# Onsager's bound, improved by the squares of the random-phase approximation: 6 electrons in 5 orbitals of ethenethiol

Ethenethiol (C₂H₄S, SMILES C=CS, with its heavy atoms numbered from the left). Bond lengths in Å: C1–C2 1.32; C2–H6 1.08. We keep 6 electrons in 5 delocalized RHF/def2-SVP orbitals, named by their main parts, and freeze the other 26. Filled in the mean field: 1 = σ(C2–H6), 2 = π(C1–C2) + p(S), 3 = π(C1–C2) − p(S). Empty: 4 = π*(C1–C2), 5 = σ*(C2–H6).

H = Σ h_pq E_pq + ½ Σ (pq|rs) (E_pq E_rs − δ_qr E_ps), where E_pq = a†_p↑ a_q↑ + a†_p↓ a_q↓. It is defined by these rounded integrals, in millihartree, with h_pq = h_qp and (pq|rs) = (qp|rs) = (rs|pq). Any others are zero.
h11 = −2609, h22 = −2021, h33 = −1769, h44 = −1779, h55 = −1690, h15 = −201, h23 = −112, h24 = 260, h34 = 137
(11|11) = 706, (11|22) = 330, (11|33) = 275, (11|44) = 400, (11|55) = 645, (22|22) = 358, (22|33) = 336, (22|44) = 367, (22|55) = 328, (33|33) = 340, (33|44) = 336, (33|55) = 274, (44|44) = 491, (44|55) = 400, (55|55) = 645
(12|12) = 12, (13|13) = 5, (14|14) = 25, (15|15) = 153, (23|23) = 114, (24|24) = 77, (25|25) = 8, (34|34) = 73, (35|35) = 4, (45|45) = 19
(11|15) = 9, (11|23) = 62, (11|24) = −104, (11|34) = −54, (22|15) = 59, (22|23) = 6, (22|24) = −34, (22|34) = −24, (33|15) = 42, (33|23) = −11, (33|24) = 5, (33|34) = −4, (44|15) = 89, (44|23) = 106, (44|24) = −36, (44|34) = 25, (55|15) = −1, (55|23) = 64, (55|24) = −101, (55|34) = −51
(12|13) = 8, (12|14) = −17, (12|25) = 8, (12|35) = 5, (12|45) = −13, (13|14) = −11, (13|25) = 5, (13|35) = 4, (13|45) = −8, (14|25) = −12, (14|35) = −8, (14|45) = 19, (15|23) = 22, (15|24) = −34, (15|34) = −18, (23|24) = −11, (23|34) = 47, (24|34) = 58, (25|35) = 5, (25|45) = −12, (35|45) = −8

Proved bounds are rounded outwards, the gaps between them come from the printed numbers, and a number after “at most” is rounded up. Means, estimates and other approximate numbers below are rounded one at a time, so a list of them can miss its exact total in the last digit, and one that shows as zero may just be small. The bounds and gains that are used to compare choices come from unrounded coefficients, so a proof with rounded ones can differ from them. Choices that are combined are tuned again together, so their gains do not simply add.

The aim is to bound the lowest energy E of 6 electrons from below, by writing H as nonnegative operators plus a one-electron operator. Write E12 for E_pq with p = 1 and q = 2, n1 = E11, T12 = E12 + E21 and |A|² = A†A.

## The repulsion as a sum of squares

Measure the densities from their mean-field values: δn1 = n1 − 2, δn2 = n2 − 2, δn3 = n3 − 2, δn4 = n4 and δn5 = n5. Let X_pq be δn_p for p = q and T_pq for p < q, and W = ½ Σ (pq|rs) X_pq X_rs, summed over p ≤ q and r ≤ s. Then H − W = Σ h_pq E_pq + J − S. Here J is the mean field's Hartree potential less its Hartree energy, and S = ½ Σ (pr|rq) E_pq is the self-interaction:
J = −6572 + 2622 n1 + 2048 n2 + 1902 n3 + 2206 n4 + 2494 n5 + 220 T15 + 114 T23 − 266 T24 − 164 T34
S = 450.5 n1 + 284.5 n2 + 268 n3 + 342.5 n4 + 414.5 n5 + 19.5 T15 + 33 T23 − 26 T24 − 4.5 T34

With exact Coulomb integrals W would be a sum of squares, but with these rounded ones, completing squares in the order δn1, δn2, δn3, δn4, δn5, T12, T13 gives the last of them the weight −0.17. A numerical search for a cheap repair leads us to add 0.5 T12² + T13² + 0.5 T24² to W, and take it off again with T12² ≤ 8 − 2 n1 − 2 n2, T13² ≤ 8 − 2 n1 − 2 n3 and T24² ≤ 4. These hold because T_pq² is at most 0, 1, 4, 1 and 0 when orbitals p and q hold 0, 1, 2, 3 and 4 electrons.

Completing the square in each X in turn (a Cholesky factorization) writes W as a sum of squares of Hermitian operators, whose weights are all positive: δn1 353, δn2 102, δn3 11, δn4 52, δn5 25, T12 6.5, T13 1.0, T14 1.3, T15 52, T23 11, T24 6.3, T25 1.1, T34 0.14, T35 0.23, T45 0.083. Dropping W, as Onsager did, leaves
H ≥ −6586 − 434.5 n1 − 256.5 n2 − 133 n3 + 84.5 n4 + 389.5 n5 − 0.5 T15 − 31 T23 + 20 T24 − 22.5 T34
A one-electron operator is least when the lowest eigenvectors of its matrix are filled with two electrons each. Its eigenvalues, rounded down, are −434.6, −264.5, −129, 88.3 and 389.5, so E ≥ −6586 − 2·434.6 − 2·264.5 − 2·129 = −8242.2. Here and below, weights and slacks are shown rounded, but the weights' signs and the bounds on the eigenvalues were checked in exact arithmetic.

## A trial state

H is small enough to diagonalize numerically, so we use the ground state and its energy to choose a short trial state, allowing up to seven configurations and 26 determinants in all. For an upper bound, mix these configurations, where |2↑↓20⟩ means a†_1↑ a†_1↓ a†_2↑ a†_3↓ a†_4↑ a†_4↓ acting on the vacuum, and so on:
φ1 = |22200⟩
φ2 = |02202⟩
φ3 = |2↑↓20⟩ − |2↓↑20⟩
φ4 = |22020⟩
φ5 = |20220⟩
φ6 = |↑↑2↓↓⟩ − 2|↑↓2↑↓⟩ + |↑↓2↓↑⟩ + |↓↑2↑↓⟩ − 2|↓↑2↓↑⟩ + |↓↓2↑↑⟩
φ7 = |↑2↓↑↓⟩ − |↑2↓↓↑⟩ − |↓2↑↑↓⟩ + |↓2↑↓↑⟩
The determinant |22200⟩ has the energy −2·2609 − 2·2021 − 2·1769 + 706 + 358 + 340 + 4·330 + 4·275 + 4·336 − 2·12 − 2·5 − 2·114 = −7892. By the Slater–Condon rules, the lower triangle of ⟨φi|H + 7892|φj⟩ is
φ1: 0
φ2: 153, 1775
φ3: −116, 0, 1944
φ4: 73, 0, 328, 789
φ5: 77, 0, 294, 114, 953
φ6: −204, −126, 60, 0, −126, 16902
φ7: 52, 4, −16, 4, 0, 246, 4394
Take ψ = 100 φ1 − 8 φ2 + 9 φ3 − 11 φ4 − 9 φ5 + φ6 − φ7. Then ⟨ψ|H + 7892|ψ⟩ = −423666 and ⟨ψ|ψ⟩ = 10444, so E ≤ −7892 − 423666/10444 ≤ −7932.5.

## Where the slack is

Dropping W treats every X as if it could stay at zero. But in |22200⟩ a transition density T_ia, from an orbital i to an emptier orbital a, has ⟨T_ia²⟩ = n_i − n_a, so the loss should be near ½ Σ (n_i − n_a)(ia|ia) = 25 + 153 + 77 + 8 + 73 + 4 = 340. The bounds are in fact about 309.7 apart, of which ⟨W⟩ in ψ is 267.2, and 41.2 is the one-electron operator's mean in ψ above its minimum. Making W positive costs 1.3.

## Squares that nearly vanish on the ground state

The de-excitation E_ia gives zero on the mean-field state, so a square built around it wastes little. With a little T_ia added, w E_ia + c T_ia = (w + c) E_ia + c E_ai has the form of an annihilation operator of the random-phase approximation. For any C = Σ c_pq X_pq and w > 0,
|w E_ia + C|²/w = w E_ai E_ia + ½ (T_ia C + C T_ia) + C²/w + ½ [E_ai − E_ia, C].
The two middle terms come out of W. The commutator is a one-electron operator, by [E_pq, E_rs] = δ_qr E_ps − δ_ps E_rq. The first term has to be paid for by the gap between the two orbitals' levels, which are the coefficients of n_i and n_a in the bound on H above. The operator E_ai E_ia is at most 2, and vanishes if a is empty or i is full, so for any split w = u + v with u, v ≥ 0,
2u (2 − n_i) + 2v n_a − w E_ai E_ia ≥ 0.
Subtracting this from H raises level i by 2u and lowers level a by 2v. For an estimate take C = c T_ia alone. It uses up the term ½ K T_ia² of W, where K = (ia|ia), when c + c²/w = K/2, and its commutator c (n_a − n_i) then gains c for each electron that i has more than a. The levels meet when 2w + 2c reaches their gap Δ, which gives c = KΔ/(2K + 2Δ).

| excitation i → a | K | Δ | c | w | estimated gain |
| --- | --- | --- | --- | --- | --- |
| 1 → 4 | 25 | 519 | 12 | 248 | 24 |
| 1 → 5 | 153 | 824 | 64.52 | 347 | 129 |
| 2 → 4 | 77 | 341 | 31.4 | 139 | 63 |
| 2 → 5 | 8 | 646 | 4 | 319 | 8 |
| 3 → 4 | 73 | 217.5 | 27.3 | 81 | 55 |
| 3 → 5 | 4 | 522.5 | 2 | 259 | 4 |

Excitations that share an orbital have to share its distance from the Fermi level, so begin with the best set that share none, leaving out any that gains under a tenth as much as the largest. That is 1 → 5 and 2 → 4, for an estimated gain of 192. Once T_ia² is used up, W can stay positive only if its other terms with T_ia go too. So each further X_pq enters C with about (ia|pq)/(1 + 2c/w), less whatever any other squares already take of that coupling. Since all the levels have to fit around one Fermi level, we take w and its split into u and v from a numerical optimization of every coefficient, and then tune them to suit this rule for C.

For 1 → 5 take u = 190 and v = 140:
760 − 380 n1 + 280 n5 − 330 E51E15 ≥ 0
|330 E15 + C15|²/330 ≥ 0, with C15 = 63.8 T15 + δn1 + 41 δn2 + 31 δn3 + 63 δn4 − 6 δn5 + 15 T23 − 18.5 T24 − 10 T34
½ [E51 − E15, C15] = −63.8 n1 + 63.8 n5 + 3.5 T15

For 2 → 4 take u = 90 and v = 0:
360 − 180 n2 − 90 E42E24 ≥ 0
|90 E24 + C24|²/90 ≥ 0, with C24 = 28.7 T24 − 63 δn1 − 18 δn2 + 5 δn3 − 18 δn4 − 62 δn5 − 5.1 T15 − 6 T23 + 35 T34
½ [E42 − E24, C24] = −28.7 n2 + 28.7 n4 − 17.5 T23 − 3 T34

Subtract all these nonnegative operators from H. An exact Cholesky factorization confirms that what remains of W is still a sum of squares. Its terms in the T_ia² are roughly
13 T14² + 0.076 T15² + 0.11 T24² + 4.0 T25² + 23 T34² + 2.0 T35²
Dropping it leaves
H ≥ −7706 + 9.3 n1 − 47.8 n2 − 133 n3 + 55.8 n4 + 45.7 n5 − 4 T15 − 13.5 T23 + 20 T24 − 19.5 T34
Its eigenvalues, rounded down, are −136.5, −50.5, 8.8, 46.1 and 61.9, so E ≥ −7706 − 2·136.5 − 2·50.5 + 2·8.8 = −8062.4.

The lower bound is at most 129.9 below the upper bound. Evaluating each nonnegative part in ψ shows where that slack lies.

| part | slack |
| --- | --- |
| the bound on E51E15 | 4.4 |
| the square for 1 → 5 | 7.1 |
| the bound on E42E24 | 2.8 |
| the square for 2 → 4 | 14.1 |
| making W positive | 1.3 |
| what remains of W | 74.6 |
| the one-electron part | 25.6 |

## What to add next

- A square for another excitation takes its exchange integral out of W, but competes for the same gaps.
- The bound on E_ai E_ia is loose when both electrons have moved from i to a. Squares of pair operators can put that slack to use. A plain square leaves a loss of K − 2c = K²/(K + Δ), which is roughly twice the pair's true correlation energy, so they should win back about half of that.
- Any sum q of the δn is an integer, so q(q + 1) ≥ 0 and q(q − 1) ≥ 0. Subtracting a multiple of the first spends some of W to lower those orbitals' levels, and of the second to raise them, which can leave more room for u and v.
- A leftover term in T_ia lets the one-electron part mix i and a without paying any repulsion. Centring the squares on another density adds that density's potential, which can cancel the term.

With every coefficient optimized numerically, the inequalities used so far would give about −8057.0. The table has a selection of candidates. The last column is how much each candidate would add to that, optimized in the same way (computed, not proved).

| candidate | evidence | gain |
| --- | --- | --- |
| a square for 1 → 4 | what remains of W's T14² term is 24 in ψ, and level 4 is now 47 above level 1 | 14.9 |
| a square for 2 → 5 | what remains of W's T25² term is 8 in ψ, and level 5 is now 94 above level 2 | 7.1 |
| a square for 3 → 4 | what remains of W's T34² term is 35 in ψ, and level 4 is now 189 above level 3 | 54.4 |
| a square for 3 → 5 | what remains of W's T35² term is 4 in ψ, and level 5 is now 179 above level 3 | 1.7 |
| pair squares for 1 → 5 | ½ K²/(K + Δ) ≈ 12.0 | 9.6 |
| pair squares for 2 → 4 | ½ K²/(K + Δ) ≈ 7.1 | 7.1 |
| a downward shift of level 1 | now at 9 | 0.2 |
| an upward shift of level 5 | now at 46 | 0.2 |
| new centres | T24 has the coefficient 20, and level 4 is now 104 above level 2 | 10.4 |

Go through the best candidates in order of gain, keeping each that still adds enough to those already kept, up to three now and two more in a second and last round. What counts as enough is set afresh in each round, from its best gain and the distance to the upper bound. Take a square for 3 → 4 and a square for 1 → 4, for a bound of about −7986.7.

After that the others would add: a square for 2 → 5, 5.3; a square for 3 → 5, 2.7; pair squares for 1 → 5, 10.5; pair squares for 2 → 4, 4.4; a downward shift of level 1, 0.5; an upward shift of level 5, 0.4; new centres, 4.0.

Take pair squares for 1 → 5 as well, for a bound of about −7976.2.

## The improved proof

Start again from Onsager's form of H, with new weights and with operators D in place of the C. The weights are found as before, and the D follow the same rule as the C. With that rule and the rounding, the proof can fall short of the optimized bound.

With the pair operator P_p = a_p↓ a_p↑, the bound on E_ai E_ia still holds after subtracting 2u |P_i†|² + 2v |P_a|². Put in their place 2u |P_i† + t P_a†|² + 2v |P_a + t P_i|², which nearly vanish if −t is near the amplitude for moving the pair from i to a. Since 2 (P_a†P_i + P_i†P_a) = T_ia² − 2 E_ai E_ia + n_a − n_i, 2|P_i|² ≤ n_i and 2|P_a†|² ≤ 2 − n_a, that gives
2u (2 − n_i) + 2v n_a + ½ s (T_ia² + n_a − n_i) + u t² (2 − n_a) + v t² n_i − w E_ai E_ia ≥ 0,
where s = 2 (u + v) t and w = u + v + s. We round u t² and v t² up.

For 1 → 5 take u = 140, v = 150 and s = 61, so that t ≈ 0.11:
563.2 − 308.8 n1 + 328.9 n5 + 30.5 T15² − 351 E51E15 ≥ 0
|351 E15 + D15|²/351 ≥ 0, with D15 = 40.8 T15 + 0.8 δn1 + 46 δn2 + 34.5 δn3 + 71 δn4 − 7.1 δn5 + 18 T23 − 19.8 T24 − 10.1 T34
½ [E51 − E15, D15] = −40.8 n1 + 40.8 n5 + 3.95 T15

For 2 → 4 take u = 100 and v = 0:
400 − 200 n2 − 100 E42E24 ≥ 0
|100 E24 + D24|²/100 ≥ 0, with D24 = 27.4 T24 − 62.8 δn1 − 16.3 δn2 + 6.5 δn3 − 24.4 δn4 − 61.8 δn5 − 5.7 T15 − 14.5 T23 + 21.5 T34
½ [E42 − E24, D24] = −27.4 n2 + 27.4 n4 − 10.75 T23 + 4.05 T24 − 7.25 T34

For 3 → 4 take u = 63 and v = 0:
252 − 126 n3 − 63 E43E34 ≥ 0
|63 E34 + D34|²/63 ≥ 0, with D34 = 23.1 T34 − 15.5 δn1 − 8.3 δn2 − 2.8 δn3 + 22.8 δn4 − 14.3 δn5 − 1.8 T15 + 31.3 T23 + 13.6 T24
½ [E43 − E34, D34] = −23.1 n3 + 23.1 n4 − 6.8 T23 + 15.65 T24 − 12.8 T34

For 1 → 4 take u = 39 and v = 0:
156 − 78 n1 − 39 E41E14 ≥ 0
|39 E14 + D14|²/39 ≥ 0, with D14 = 9.9 T14 − 11.3 T12 − 7.3 T13 − 7.9 T25 − 5.3 T35 + 12.6 T45
½ [E41 − E14, D14] = −9.9 n1 + 9.9 n4 − 6.3 T15 − 5.65 T24 − 3.65 T34

Subtract all these nonnegative operators from H. An exact Cholesky factorization confirms that what remains of W is still a sum of squares. Its terms in the T_ia² are roughly
0.087 T14² + 0.081 T15² + 0.040 T24² + 2.4 T25² + 0.017 T34² + 1.3 T35²
Dropping it leaves
H ≥ −7957.2 + 3 n1 − 29.1 n2 + 16.1 n3 + 24.1 n4 + 19.8 n5 + 1.85 T15 − 13.45 T23 + 5.95 T24 + 1.2 T34
Its eigenvalues, rounded down, are −33.5, 2.7, 19.7, 20 and 24.7, so E ≥ −7957.2 − 2·33.5 + 2·2.7 + 2·19.7 = −7979.4.

The lower bound is at most 46.9 below the upper bound. Evaluating each nonnegative part in ψ shows where that slack lies.

| part | slack |
| --- | --- |
| the bound on E51E15 | 1.1 |
| the square for 1 → 5 | 1.2 |
| the bound on E42E24 | 3.2 |
| the square for 2 → 4 | 5.2 |
| the bound on E43E34 | 2.5 |
| the square for 3 → 4 | 5.5 |
| the bound on E41E14 | 1.1 |
| the square for 1 → 4 | 9.4 |
| making W positive | 1.3 |
| what remains of W | 11.0 |
| the one-electron part | 5.4 |

## Result

So −7979.4 ≤ E ≤ −7932.5 is proved for this Hamiltonian. The window is 46.9 millihartree wide, against the 40.5 by which the upper bound lies below the mean-field determinant. Diagonalizing in floating point gives E ≈ −7933.8, which isn't part of the proof.